Ground state of a quantum graph with one independent loop and five Dirichlet ends

The wires are AB, AH, BC, CD, CE, CF, EH, FG, FI, HK, IJ, IL, KN, LM, AO, BO, EO, KO, LO of length 1. On each, the Hamiltonian is −d²/dx². At an end marked O, ψ = 0. At the vertices A to N, ψ is continuous and its outgoing slopes add up to zero. Bound the lowest level λ₁.

Bounds are rounded outwards (lower ones down, upper ones up), and the tabulated energies are rounded up. Gaps come from the printed bounds.

The total length is 19, and cutting CD, FG, IJ, KN or LM would isolate a part from O, so rearrangement onto an interval with one free end gives λ₁ ≥ π²/1444 ≥ 0.00683.

The torsion function w solves −w″ = 1. Its vertex values, named after the vertices, obey Σ(own − neighbour's)/ℓ = Σℓ/2, summed over a vertex's wires, of lengths ℓ:

6A − 2B − 2H = 3
−2A + 6B − 2C = 3
−B + 4C − D − E − F = 2
−2C + 2D = 1
−2C + 6E − 2H = 3
−2C + 6F − 2G − 2I = 3
−2F + 2G = 1
−2A − 2E + 6H − 2K = 3
−2F + 6I − 2J − 2L = 3
−2I + 2J = 1
−2H + 6K − 2N = 3
−2I + 6L − 2M = 3
−2L + 2M = 1
−2K + 2N = 1

So (A, B, C, D, E, F, G, H, I, J, K, L, M, N) = (1338, 1575, 2652, 2897, 1697, 3459, 3704, 1704, 3286, 3531, 1342, 2133, 2378, 1587)/490.

wire | ℓ | w, with x from the first end | maximum | ∫w | ∫w²
AB | 1 | 669/245 + 241x/245 − x²/2 | 3.214 at x = 241/245 | 3.056 | 9.36
AH | 1 | 669/245 + 611x/490 − x²/2 | 3.478 at H | 3.187 | 10.21
BC | 1 | 45/14 + 661x/245 − x²/2 | 5.412 at C | 4.397 | 19.73
CD | 1 | 1326/245 + x − x²/2 | 5.912 at D | 5.746 | 33.03
CE | 1 | 1326/245 − 71x/49 − x²/2 | 5.412 at C | 4.521 | 20.76
CF | 1 | 1326/245 + 526x/245 − x²/2 | 7.059 at F | 6.319 | 40.16
EH | 1 | 1697/490 + 18x/35 − x²/2 | 3.596 at x = 18/35 | 3.554 | 12.63
FG | 1 | 3459/490 + x − x²/2 | 7.559 at G | 7.393 | 54.67
FI | 1 | 3459/490 + 36x/245 − x²/2 | 7.070 at x = 36/245 | 6.966 | 48.54
HK | 1 | 852/245 − 117x/490 − x²/2 | 3.478 at H | 3.191 | 10.23
IJ | 1 | 1643/245 + x − x²/2 | 7.206 at J | 7.039 | 49.58
IL | 1 | 1643/245 − 454x/245 − x²/2 | 6.706 at I | 5.613 | 31.97
KN | 1 | 671/245 + x − x²/2 | 3.239 at N | 3.072 | 9.46
LM | 1 | 2133/490 + x − x²/2 | 4.853 at M | 4.686 | 21.98
AO | 1 | 669/245 − 1093x/490 − x²/2 | 2.731 at A | 1.449 | 2.72
BO | 1 | 45/14 − 19x/7 − x²/2 | 45/14 at B | 71/42 | 3.72
EO | 1 | 1697/490 − 726x/245 − x²/2 | 3.463 at E | 1.815 | 4.30
KO | 1 | 671/245 − 1097x/490 − x²/2 | 2.739 at K | 1.453 | 2.74
LO | 1 | 2133/490 − 944x/245 − x²/2 | 4.353 at L | 2.260 | 6.69

For a positive function, the least value of −w″/w is a lower bound (Barta), so λ₁ ≥ 1/max w ≥ 0.1322. As a trial state, w gives λ₁ ≤ ∫w/∫w² ≈ 77.41/392.5, at most 0.1973.

Grounding one more vertex (ψ = 0 there) gives a lowest level of at most λ₂. The new torsion function peaks at 6.908 for A, 6.288 for B, 9/2 for C, 5.987 for D, 6.224 for E, 48/17 for F, 4.516 for G, 251/37 for H, 3.910 for I, 5.031 for J, 211/29 for K, 5.467 for L, 6.527 for M and 7.427 for N. With F grounded it has A = 753/374, B = 354/187, C = 405/187, D = 997/374, E = 787/374, G = 1/2, H = 45/17, I = 2, J = 5/2, K = 79/34, L = 2, M = 5/2, N = 48/17 and peaks at N, so Barta gives λ₂ ≥ 0.354.

With more digits, the energy of w is 77.407/392.47 ≈ 0.19723, and its variance is 19/392.47 − 0.19723² ≈ 0.009512. Temple's bound is 0.19723 − 0.009512/(0.354 − 0.19723), so λ₁ ≥ 0.1365, above Barta's 0.1322. Each further step solves −v″ = w and replaces w by v. The table gives its energy and variance, and Temple's bound both with λ₂ ≥ 0.354 and with λ₂ ≥ 0.46, which an exact count of levels proves.

step | upper | variance | lower, with 0.354 | with 0.46 | smaller gap/upper | time so far
1 | 0.1973 | 0.009512 | 0.1365 | 0.1610 | 18% | <1 ms
2 | 0.18498 | 0.000573 | 0.1815 | 0.1828 | 1.2% | 3 ms
3 | 0.183416 | 7.8×10⁻⁵ | 0.18295 | 0.18313 | 0.16% | 6 ms
4 | 0.183189 | 1.165×10⁻⁵ | 0.183120 | 0.183146 | 0.023% | 10 ms